Handy–Bessis bounds for the potential 3/r + r³ (three dimensions, ℓ = 0)

A particle in three dimensions has H = ½p² + V(r), with V = 3/r + r³ and ħ = m = 1. Its angular momentum is ℓ = 0. Bound the lowest level of this sector, E₀.

Bounds, including derived ones, are rounded outwards (lower ones down, upper ones up). Widths and widening factors come from the printed numbers.

The reduced radial function u obeys −0.5u″ + Uu = Eu, with U = V, and vanishes at the origin like r. The lowest state has no node, so μₜ = ∫rᵗ Gu dr, with G = r, are the moments of a positive measure. For a test function Gh, (H − E)Gh = GR with
  R = −0.5h″ − r⁻¹h′ + (r³ + 3r⁻¹ − E)h.
At E = E₀, ∫GRu dr = 0. Taking h = rᵗ gives
  μₜ₊₃ − Eμₜ + 3μₜ₋₁ − 0.5t(t + 1)μₜ₋₂ = 0
With μ₀ = 1, in terms of E, μ₁, μ₋₁ and μ₂,
  μ₃ = E − 3μ₋₁
  μ₄ = −3 + Eμ₁ + μ₋₁
  μ₅ = 3 − 3μ₁ + Eμ₂
  μ₆ = E² + 6μ₁ − 3Eμ₋₁ − 3μ₂

Their Hankel matrix must be positive, also when weighted by r⁻¹. For instance,
  μ₁μ₃ − μ₂² = Eμ₁ − 3μ₁μ₋₁ − μ₂² ≥ 0
  μ₂μ₄ − μ₃² = −E² − 3μ₂ + 6Eμ₋₁ + Eμ₁μ₂ + μ₂μ₋₁ − 9μ₋₁² ≥ 0
Where that fails, some h has R > 0, which the integral above forbids at E₀. At E = 5,
  h = r³ − 3r² − r + 6.8
  h′ = 3r² − 6r − 1
  h″ = 6r − 6
  R = r⁶ − 3r⁵ − r⁴ + 1.8r³ + 18r² − 10r − 28 + 21.4r⁻¹
R is positive for r > 0, with minimum 0.095 at r ≈ 1.07. As h > 0 too, the local energy E + R/h exceeds E, and E₀ > 5 (Barta).
At E = 6.6,
  h = r⁵ − 37r³ + 128r² − 138r + 26.8
  h′ = 5r⁴ − 111r² + 256r − 138
  h″ = 20r³ − 222r + 256
  R = r⁸ − 37r⁶ + 121.4r⁵ − 135r⁴ + 256r³ − 955.8r² + 1516.8r − 974.88 + 218.4r⁻¹
R is positive for r > 0, with minimum 0.39 at r ≈ 1.67. Here h changes sign at r ≈ 0.247 and 2.15. Kept only where h < 0, so that hR < 0, the test function is a trial state of energy below E, so E₀ < 6.6.
The table has the best bounds found as more moments are used, each with an exactly checked h. Diagonalization guides the search for E. The interval's width is relative to the first excitation energy in this sector, E₁ − E₀ ≈ 4.03.

moments up to | matrix size | E₀ | width | seconds
r⁴ | 3 | ≥ 3.9 | — | 0.02
r⁶ | 4 | ≥ 5.2 | — | 0.03
r⁸ | 5 | [5.3, 6.37] | 0.27 | 0.04
r¹⁰ | 6 | [5.82, 6.12] | 0.074 | 0.05
r¹² | 7 | [5.891, 5.941] | 0.012 | 0.06
r¹⁴ | 8 | [5.910, 5.9214] | 0.0028 | 0.06
r¹⁶ | 9 | [5.91747, 5.9201] | 6.5×10⁻⁴ | 0.07
r²⁰ | 11 | [5.917890, 5.91799] | 2.5×10⁻⁵ | 0.1
r²⁴ | 13 | [5.9179147, 5.9179169] | 5.5×10⁻⁷ | 0.2
r²⁸ | 15 | [5.91791563, 5.91791572] | 2.2×10⁻⁸ | 0.2

With moments up to r¹⁰: leaving out the matrix weighted by r⁻¹ widens the interval to [5.79, 6.12], by a factor of 1.10. Any positive factor may multiply both the measure and the test function, which changes the recursion. With moments up to r¹⁰, and factors scaled to the diagonalized state's size:

factor | E₀ | width
exp(−0.6r) | [5.876, 6.14] | 0.066
exp(−1.4r) | [5.80, 5.99] | 0.047
exp(−3r) | [5.874, 6.05] | 0.044
exp(−0.2r²) | [5.898, 6.04] | 0.035
exp(−0.6r²) | [5.901, 5.9211] | 0.0050
exp(−1.4r²) | [5.9153, 5.9219] | 0.0016

With the factor exp(−1.4r²),
  R = −0.5h″ + (2.8r − r⁻¹)h′ + (r³ − 3.92r² + 4.2 + 3r⁻¹ − E)h
  μₜ₊₃ − 3.92μₜ₊₂ + [1.4(2t + 3) − E]μₜ + 3μₜ₋₁ − 0.5t(t + 1)μₜ₋₂ = 0
At E = 5.91,
  h = r⁵ − 0.7r⁴ + 2.6r³ + 1.23r² + 2.24r + 0.76
  h′ = 5r⁴ − 2.8r³ + 7.8r² + 2.46r + 2.24
  h″ = 20r³ − 8.4r² + 15.6r + 2.46
  R = r⁸ − 4.62r⁷ + 5.344r⁶ + 3.328r⁵ − 6.2246r⁴ − 7.7268r³ + 16.6055r² − 9.4684r + 1.7304 + 0.04r⁻¹
R is positive for r > 0, with minimum 0.0080 at r ≈ 1.01. Also h > 0, so E₀ > 5.91.
At E = 5.924,
  h = r⁷ − 6r⁶ + 11r⁵ − 16r⁴ + 3r³ − 8.7r² − 8.05r − 2.62
  h′ = 7r⁶ − 36r⁵ + 55r⁴ − 64r³ + 9r² − 17.4r − 8.05
  h″ = 42r⁵ − 180r⁴ + 220r³ − 192r² + 18r − 17.4
  R = r¹⁰ − 9.92r⁹ + 34.52r⁸ − 41.244r⁷ − 21.736r⁶ + 68.576r⁵ + 33.438r⁴ − 164.036r³ + 145.5492r² − 52.7618r + 6.46688 + 0.19r⁻¹
R is positive for r > 0, with minimum 0.024 at r ≈ 0.913. Here h changes sign at r ≈ 4.30, so E₀ < 5.924.

moments up to | E₀ with this factor | width | seconds
r⁴ | ≥ −1.3 | — | 0.03
r⁶ | [4.7, 7.2] | 0.62 | 0.04
r⁸ | [5.9130, 6.04] | 0.032 | 0.05
r¹⁰ | [5.9153, 5.9219] | 0.0016 | 0.05
r¹² | [5.91755, 5.917930] | 9.4×10⁻⁵ | 0.07
r¹⁴ | [5.917908, 5.917930] | 5.5×10⁻⁶ | 0.07
r¹⁶ | [5.91791555, 5.9179167] | 2.9×10⁻⁷ | 0.09

Together, these bounds put E₀ in [5.91791563, 5.91791572]. E₀ is concave in the coefficient of r⁻¹ in V, with slope ⟨r⁻¹⟩. The same method gives E₀ ≥ 5.7099569 at 2.8 and E₀ ≥ 6.1226602 at 3.2. The chords to E₀ ≤ 5.91791572 at 3 put ⟨r⁻¹⟩ in [1.023, 1.040], and diagonalization gives 1.032.

Let E* be the lowest level for ℓ = 1. With test functions r² exp(−1.4r²) h,
  R = −0.5h″ + (2.8r − 2r⁻¹)h′ + (r³ − 3.92r² + 7 + 3r⁻¹ − E)h
  μₜ₊₃ − 3.92μₜ₊₂ + [1.4(2t + 5) − E]μₜ + 3μₜ₋₁ − 0.5t(t + 3)μₜ₋₂ = 0
  μ₃ = −7 + E − 3μ₋₁ + 3.92μ₂
  μ₄ = (−19025 + 2450E − 6125μ₁ + 625Eμ₁ − 6100μ₋₁ + 9604μ₂)/625
  μ₅ = (−1786325 + 240100E − 647125μ₁ + 61250Eμ₁ − 597800μ₋₁ + 744317μ₂ + 15625Eμ₂)/15625
At E = 6.961,
  h = r⁵ + 3r⁴ + 10.4r² + 6.2r + 6.46
  h′ = 5r⁴ + 12r³ + 20.8r + 6.2
  h″ = 20r³ + 36r² + 20.8
  R = r⁸ − 0.92r⁷ − 11.76r⁶ + 24.439r⁵ + 2.149r⁴ − 28.844r³ − 8.6776r² + 48.8018r − 33.14806 + 6.98r⁻¹
R is positive for r > 0, with minimum 0.0092 at r ≈ 1.07. Also h > 0, so E* > 6.961.
At E = 7.06,
  h = r⁵ − 6r⁴ + 8r³ − 7.4r² − 1.5r − 0.84
  h′ = 5r⁴ − 24r³ + 24r² − 14.8r − 1.5
  h″ = 20r³ − 72r² + 48r − 14.8
  R = r⁸ − 9.92r⁷ + 31.52r⁶ − 24.82r⁵ − 36.332r⁴ + 33.76r³ + 70.2968r² − 98.31r + 32.5504 + 0.48r⁻¹
R is positive for r > 0, with minimum 0.076 at r ≈ 0.852. Here h changes sign at r ≈ 4.64, so E* < 7.06.
Moments up to r¹⁶ put E* in [6.96634313, 6.96634375], and E* − E₀ in [1.04842741, 1.04842812].